30 particles with the Coulomb repulsion 1/r in a periodic 2D cell

30 identical classical particles lie in a periodic cell of area 30, which is a 1 : √3 rectangle. They and their images interact by v(r) = 1/r, in a uniform neutralizing background. Enclose e₀, the least value of the energy per particle e.

Bounds, including those on the frustration, are rounded outwards (lower ones down, upper ones up) after allowing for numerical error, which can move even a round value. Gaps come from the printed bounds.

The edges are 4.162, 7.208, and the wave exp(2πik·x) with indices (n₁ n₂) has k² = q/51.962, where q = 3n₁² + n₂². Take Ewald's split v = s + w with s = erfc(√π r)/r, and let a hat denote the Fourier transform. Then e = b + ½ Σ s(r) + ½ Σ m ŵ(k). The first sum is over a particle's partners and images, averaged over particles, and the second over k ≠ 0, with m = |Σ exp(2πik·x)|²/900. The constant is b = [−ŝ(0) − w(0)]/2 = −2. Both sums are nonnegative, so e₀ ≥ −2.0001.

A Bravais lattice fits if its reciprocal basis has integer indices with determinant ±30. The best found are:
basis | q | first three r (partners) | ½ Σ s | ½ Σ m ŵ | e, at most
(4 2) (3 −6) | 52, 63 | 1 (2), 1.101 (2), 1.136 (2) | 0.021303 | 0.021303 | −1.9573
(4 −1) (2 7) | 49, 61 | 0.971 (2), 1.083 (2), 1.209 (2) | 0.023503 | 0.023503 | −1.9529
(2 −6) (3 6) | 48, 63 | 0.961 (2), 1.101 (2), 1.201 (2) | 0.0241 | 0.0241 | −1.9518
(1 7) (4 −2) | 52, 52 | 1 (4), 1.387 (2), 1.442 (2) | 0.0249 | 0.0249 | −1.9502
None of 304 numerical descents beats the first.

Following Delsarte and Yudin, move a function g(x) = Σ g_k cos(2πk·x)/30 from the first sum to the second. Both stay nonnegative if g lies below s summed over images and g_k ≥ −ŵ(k), and the bound rises by [g₀ − g(0)]/2. Linear programs find g, and Taylor bounds on boxes prove the inequality. Gaps are relative to the 0.0427 between b and the upper bound. Unused waves have g_k = 0, so their ½ Σ m ŵ is dropped, which is listed for the best trial on the same scale. The relaxed (dual) optimum can give an unused wave an impossible m ≤ −0.002, and the first with k² < 5.5 is named.
q up to | waves | lower bound | gap | dropped | violated | seconds
16 | 32 | −1.9958 | 90% | 50% | m(1 4) = −0.32 | 0.1
31 | 60 | −1.9846 | 64% | 50% | m(0 6) = −0.33 | 0.2
57 | 106 | −1.9771 | 46% | 21% | m(4 5) = −0.13 | 0.4
112 | 212 | −1.9599 | 6.1% | under 0.1% | m(6 3) = −0.23 | 0.5
172 | 320 | −1.9593 | 4.7% | under 0.1% | m(5 10) = −0.14 | 0.8
259 | 478 | −1.9593 | 4.7% | under 0.1% | m(2 16) = −0.0064 | 1.4
So −1.9593 ≤ e₀ ≤ −1.9573.

Some waves of the best certificate, with m averaged over those related by symmetry (uncertified; 0 means zero within the solvers' tolerance):
indices | number | q | k | ŵ | ŵ + g_k | m, relaxed | m, trial
(0 1) | 2 | 1 | 0.139 | 5.25 | 5.27 | 0 | 0
(1 0) | 2 | 3 | 0.240 | 2.28 | 2.29 | 0 | 0
(0 2) | 2 | 4 | 0.277 | 1.75 | 1.76 | 0 | 0
(1 6) | 4 | 39 | 0.866 | 0.0345 | 0.0131 | 0 | 0
(3 4) | 4 | 43 | 0.910 | 0.0248 | 0.00532 | 0 | 0
(2 6) | 4 | 48 | 0.961 | 0.0166 | 0.0016 | 0 | 0
(4 0) | 2 | 48 | 0.961 | 0.0166 | 2.7×10⁻⁵ | 0 | 0
(0 7) | 2 | 49 | 0.971 | 0.0154 | 0 | 0.12 | 0
(4 1) | 4 | 49 | 0.971 | 0.0154 | 0 | 0.037 | 0
(1 7) | 4 | 52 | 1.000 | 0.0122 | 0 | 0.040 | 0
(3 5) | 4 | 52 | 1.000 | 0.0122 | 0 | 0.056 | 0
(4 2) | 4 | 52 | 1.000 | 0.0122 | 0 | 0.027 | 0.50
(4 3) | 4 | 57 | 1.047 | 0.00826 | 0 | 0.25 | 0
(2 7) | 4 | 61 | 1.083 | 0.00610 | 0 | 0.097 | 0
(3 6) | 4 | 63 | 1.101 | 0.00525 | 0 | 0.10 | 0.50
(0 8) | 2 | 64 | 1.110 | 0.00487 | 0 | 0.56 | 0
(4 4) | 4 | 64 | 1.110 | 0.00487 | 0 | 0.50 | 0
(1 8) | 4 | 67 | 1.136 | 0.00389 | 0 | 0.060 | 0.50
(4 5) | 4 | 73 | 1.185 | 0.00250 | 0.00048 | 0 | 0
(5 0) | 2 | 75 | 1.201 | 0.00216 | 0 | 0.019 | 0
(5 10) | 4 | 175 | 1.835 | 2.30×10⁻⁶ | 0.00014 | 0 | 0.50
Over all waves, and from unrounded values, the trial's ½ Σ (ŵ + g_k) m is 12% of the gap, with 7% from (5 10), and its pairs' s − g is the rest.

The infinite triangular crystal has e = −1.96052. This cell provably frustrates it, by between 0.0012 and 0.0033 per particle.